Is there a gap in a qutrit chain with the moves 02 ↔ 20 ↔ 21 and 10 ↔ 12?

Each site of an infinite chain has the states |0⟩, |1⟩, |2⟩, and H = Σhᵢ, where hᵢ acts on 2 consecutive sites as P₁ + P₂ + 2P₃, with orthogonal projectors on
P₁: 3|02⟩ − 2|20⟩ − |21⟩
P₂: |10⟩ − 2|12⟩
P₃: the span of |01⟩, |11⟩, |22⟩
Bound Δ, the infimum of the positive spectrum over all finite defects and domain walls between zero-energy states.

All bounds are rounded outwards (lower ones down, upper ones up). The percentage width comes from the printed bounds, as does the percentage after “at least”, which is rounded down.

Up to period 3, the repeating pattern on which no term acts is 0.

Upper bounds. H maps a finite defect in such patterns only to other shapes and positions of it, and any positive level among these is at least Δ (z is the Bloch phase per step, tried at ±1). A search of hundreds of defects for low levels gave this example:
- …000 201002 000… reaches more than 1000 shapes. Keeping 3, 10, 40, 200, 1000 of them, always adding the narrowest neighbour (widths up to 6, 6, 6, 6, 8), and minimizing ⟨H²⟩/⟨H⟩, which ignores zero modes, gives Δ ≤ 1.84, 0.0743, 0.06386, 0.06378, 0.06377, the last at z = 1.

On 3 sites, h₁+h₂ splits the strings on which it acts into connected classes:
001: 2
the 12 strings connected to 002: eigenvalues 0, 0.00692, 0.396, 0.645, 0.691, …
010 012 (and 1 more with this spectrum): [[11,−2], [−2,14]]/5, eigenvalues 2, 3
011 (and 2 more with this spectrum): 4
100 101 102 120 121 122: [[14,0,0,−28,0,0], [0,154,0,0,−28,0], [0,0,59,−30,−15,−28], [−28,0,−30,76,10,0], [0,−28,−15,10,61,0], [0,0,−28,0,0,196]]/70, characteristic polynomial 1750x⁶ − 14000x⁵ + 41275x⁴ − 55150x³ + 32995x² − 7190x + 64, eigenvalues 0.00929, 0.506, 0.767, 1.52, …

Lower bounds. Let εₘ be the least nonzero level of m consecutive terms with open ends. Terms more than 1 apart commute, so their products are ≥ 0, and ‖h‖ ≤ 2. Squaring the block and adding its translates, as Knabe did, then gives Δ ≥ (mεₘ − 2)/(m − 1), which no length below makes positive. More flexibly, a semidefinite program makes Σᵢⱼhᵢhⱼ/(m − |i − j|) − γΣhᵢ/m + Y⊗1 − 1⊗Y ≥ 0 on the block, where Y acts on the excited states of m − 1 terms, within each class of strings that they connect. Over all translates Y cancels and only distant products are missing, so H² ≥ γH and Δ ≥ γ.
m | largest matrix | εₘ ≥ | in the class of | unknowns in Y | γ | seconds
2 | 12 | 0.00691 | 002 | 5 | fails (≈ −1.2) | 0.02
3 | 39 | 0.0103 | 1000 | 97 | 0.0586 | 0.1
4 | 120 | 0.0104 | 10000 | 968 | 0.06330 | 0.8
5 | 363 | 0.0104 | 100000 | – | not run | 0.4

What mattered at m = 4. Each version of that inequality is limited by a worst block state (uncertified), whose products at distance 0, 1, … add up to about the best γ, in units of its energy. With Y = 0 it has 52, 44, 4, <1% of its energy on successive terms, whereas Y forces equal shares.
version | % of its energy in the leading parts of h | products by distance | γ
Y = 0 | P₂: 52, P₃: 29, P₁: 19 | 1.291, −1.762, 0.107, 0.006 | none
no products beyond distance 1 | P₁: 93, P₃: 4, P₂: 3 | 1.0447, −1.0255 | 0.0192
full | P₁: 98, P₃: 1, P₂: 1 | 1.0113, −0.9691, 0.0195, 0.0016 | 0.06330

So 0.06330 ≤ Δ ≤ 0.06377, a width of 0.74% of the upper bound. The level ε₅ ≤ 0.0105, with 53, 42, 5, <1, <1% of its energy on successive terms, lies at least 83% below Δ: the ends put it inside the bulk gap.